The lowest S° level of three bosons on a centre of charge 10, by projecting the repulsion

Three identical spinless bosons of unit mass and charge −1 move around a fixed charge Z = 10. In the continuum and in atomic units, H = Σᵢ(pᵢ²/2 − 10/rᵢ) + Σᵢ<ⱼ 1/rᵢⱼ. The sector S° has L = 0 and odd parity, with multiplets at E₁ ≤ E₂ ≤ …. Enclose E₁.

Bounds and ranges are rounded outwards (lower ends down, upper ends up), with the blocks' levels rounded down. The shares kept and each step's gap come from the printed numbers.

Without repulsion the orbitals lie at −50/n², and S° begins with 2p3p4p and 2p3d4d at −21.18056. So E₁ ≥ −21.18056. As Z → ∞ the lowest level becomes 94.5% 2p3p4p and 5.5% 2p3d4d. The hydrogenic Slater integrals of 2p3p4p, in units of Z, are F⁰ = 36697/390625, F² = 2022/78125, G⁰ = 96768/9765625, G² = 110592/9765625 for 2p3p; F⁰ = 1457/26244, F² = 65/6561, G⁰ = 560/177147, G² = 2128/531441 for 2p4p; F⁰ = 0.04749, F² = 0.01645, G⁰ = 0.004428, G² = 0.005304 for 3p4p.

For a projector P on pair functions, Cauchy–Schwarz gives 1/r₁₂ ≥ P(P r₁₂ P)⁻¹P (Bazley). With a single function this replaces ⟨1/r₁₂⟩ by 1/⟨r₁₂⟩. At Z = 10 the three pairs of 2p3p4p S° are:
pair | number | ⟨1/r₁₂⟩ | ⟨r₁₂⟩ | share kept
2p3p Pᵉ | 1 | F⁰ − F²/5 − G⁰ + G²/5 = 0.8112 | 1.379 | 89%
2p4p Pᵉ | 1 | F⁰ − F²/5 − G⁰ + G²/5 = 0.5118 | 2.370 | 82%
3p4p Pᵉ | 1 | F⁰ − F²/5 − G⁰ + G²/5 = 0.4083 | 2.683 | 91%
Summed over pairs, that keeps 1.52 of a repulsion of 1.73. With 2p3d4d mixed in, the first-order repulsion is 0.17159Z = 1.72.

Let P cover all pairs from 2p–4p, 3d–4d, so that a boson outside this set feels no repulsion. Lower all omitted orbitals of each l to the first of them, written for instance ≥5p (Fox). This comparison Hamiltonian splits into blocks. The inner block, with all three in the set, has four states, starting at −19.62140. The others have infinitely degenerate levels. Here are the lowest few, one for each symmetry of the core, which is named by its largest component:
2p3p Pᵉ + ≥5p: −17.30658 − 50/25 ≥ −19.30658
2p3d D° + ≥5d: −17.19980 − 50/25 ≥ −19.19980
2p + ≥4f, ≥4f: −12.50000 − 50/16 − 50/16 ≥ −18.75000
3d4d Fᵉ + ≥4f: −8.26380 − 50/16 ≥ −11.38880
No such block undercuts −19.62140, so E₁ ≥ −19.62140.

Next we add hydrogenic shells or compact orbitals r^(l+j) exp(−6r), j = 0, 1, …, whose one-boson levels are also replaced by lower bounds. Compact (1,1) means one s and one p in all. At each step E₁ lies above the lesser of the two block columns, and below full CI in the same orbitals, all verified in interval arithmetic. Gaps are relative to 1.64812, the best CI energy's rise above −21.18056, and times leave out the integrals and the other moves.
step | added | states | inner block's lowest level | lowest other block | CI | gap | seconds | other moves tried, and their gaps
1 | 2p–4p, 3d–4d | 4 | −19.62140 | Pᵉ + ≥5p at −19.30658 | −19.46475 | 9.5% | 0.03 | –
2 | 5p, 5d | 16 | −19.59963 | 2p + ≥4f, ≥4f at −18.75000 | −19.51577 | 5.1% | 0.03 | compact (1,1): 7.1%
3 | compact (1,1) | 25 | −19.57297 | 2p + ≥4f, ≥4f at −18.75000 | −19.51927 | 3.3% | 0.01 | 6p, 6d: 4.2%
4 | compact (2,2,1) | 56 | −19.54565 | 2p + ≥4f, ≥4f at −18.75000 | −19.52597 | 1.2% | 0.01 | 6p, 6d: 2.6%
5 | compact (3,3,2,1) | 115 | −19.53831 | 2p + ≥4f, ≥4f at −18.75000 | −19.52964 | 0.53% | 0.02 | 6p, 6d: 0.86%; 4f: 1.2%
6 | compact (5,4,3,2) | 214 | −19.53494 | 2p + ≥4f, ≥4f at −18.75000 | −19.53132 | 0.22% | 0.06 | 6p, 6d: 0.37%; 4f: 0.48%
7 | compact (7,6,5,4,3) | 714 | −19.53312 | 2p + ≥4f, ≥4f at −18.75000 | −19.53228 | 0.051% | 0.09 | 6p, 6d: 0.15%; 4f: 0.19%
8 | 4f | 815 | −19.53294 | Pᵉ + ≥6p at −18.65275 | −19.53230 | 0.039% | 0.1 | 6p, 6d: 0.041%
9 | 6p, 6d | 1044 | −19.53289 | Pᵉ + ≥7p at −18.28427 | −19.53241 | 0.029% | 0.1 | 5f: 0.038%
10 | 7p, 7d | 1316 | −19.53287 | Pᵉ + ≥8p at −18.04511 | −19.53243 | 0.027% | 0.1 | 5f: 0.028%
11 | 8p, 8d | 1635 | −19.53287 | Pᵉ + ≥9p at −17.88115 | −19.53244 | 0.026% | 0.1 | 5f: 0.026%
Thus −19.53287 ≤ E₁ ≤ −19.53244, from step 11.

These diagnostics are uncertified, and use unrounded values. The last CI state's repulsion of 1.58 comes mainly from the pair symmetries below. The fourth column is the share that the projection misses in each step's own CI state. The last is how far the lowest inner level, whichever state that then is, falls if this symmetry's repulsion is dropped.
symmetry | pairs | repulsion | missed at steps 1–11 | fall
Pᵉ | 2.89 | 1.50 | 9.1%, 4.9%, 2.1%, 0.43%, 0.24%, 0.097%, 0.032%, 0.022%, 0.021%, 0.021%, 0.021% | 1.65
D° | 0.11 | 0.0771 | 10%, 5.9%, 5.7%, 2.7%, 0.73%, 0.48%, 0.11%, 0.058%, 0.058%, 0.058%, 0.058% | 1.18
In all 3.7×10⁻⁴ is missed, 88% of it in Pᵉ pairs, against a last gap of 0.00043. Traces aside, the CI state (in brackets, the inner block's) has 2.886 (2.887) p and 0.114 (0.113) d bosons, and in unscreened orbitals it includes 89.9% (89.9%) 2p3p4p, 5.3% (5.3%) 2p3d4d and 3.8% (3.7%) 2p3p5p.

Only a core of unnatural parity couples with a free boson to S°. The S° continuum starts at the lowest Pᵉ level of two bosons, which a separate calculation puts in [−17.26367, −17.26366]. So E₁ is bound by 2.26877 to 2.26921. With the inner block's next level in place of its lowest, the lower bound on E₂ first clears −19.53244 at step 1, with −19.39475, and reaches −19.28672 at step 11, which proves E₂ − E₁ ≥ 0.24572.

Beyond first order, Δ = E₁ + (61/288)Z² − 0.17159Z lies in [−0.06822, −0.06778]. Projection and CI at other charges give:
Z = 6 (2p–7p, 3d–7d, 4f–5f + 25 compact): E₁ in [−6.66406, −6.66384], Δ in [−0.06860, −0.06838]
Z = 18 (2p–7p, 3d–7d, 4f + 25 compact): E₁ in [−65.60466, −65.60380], Δ in [−0.06828, −0.06742]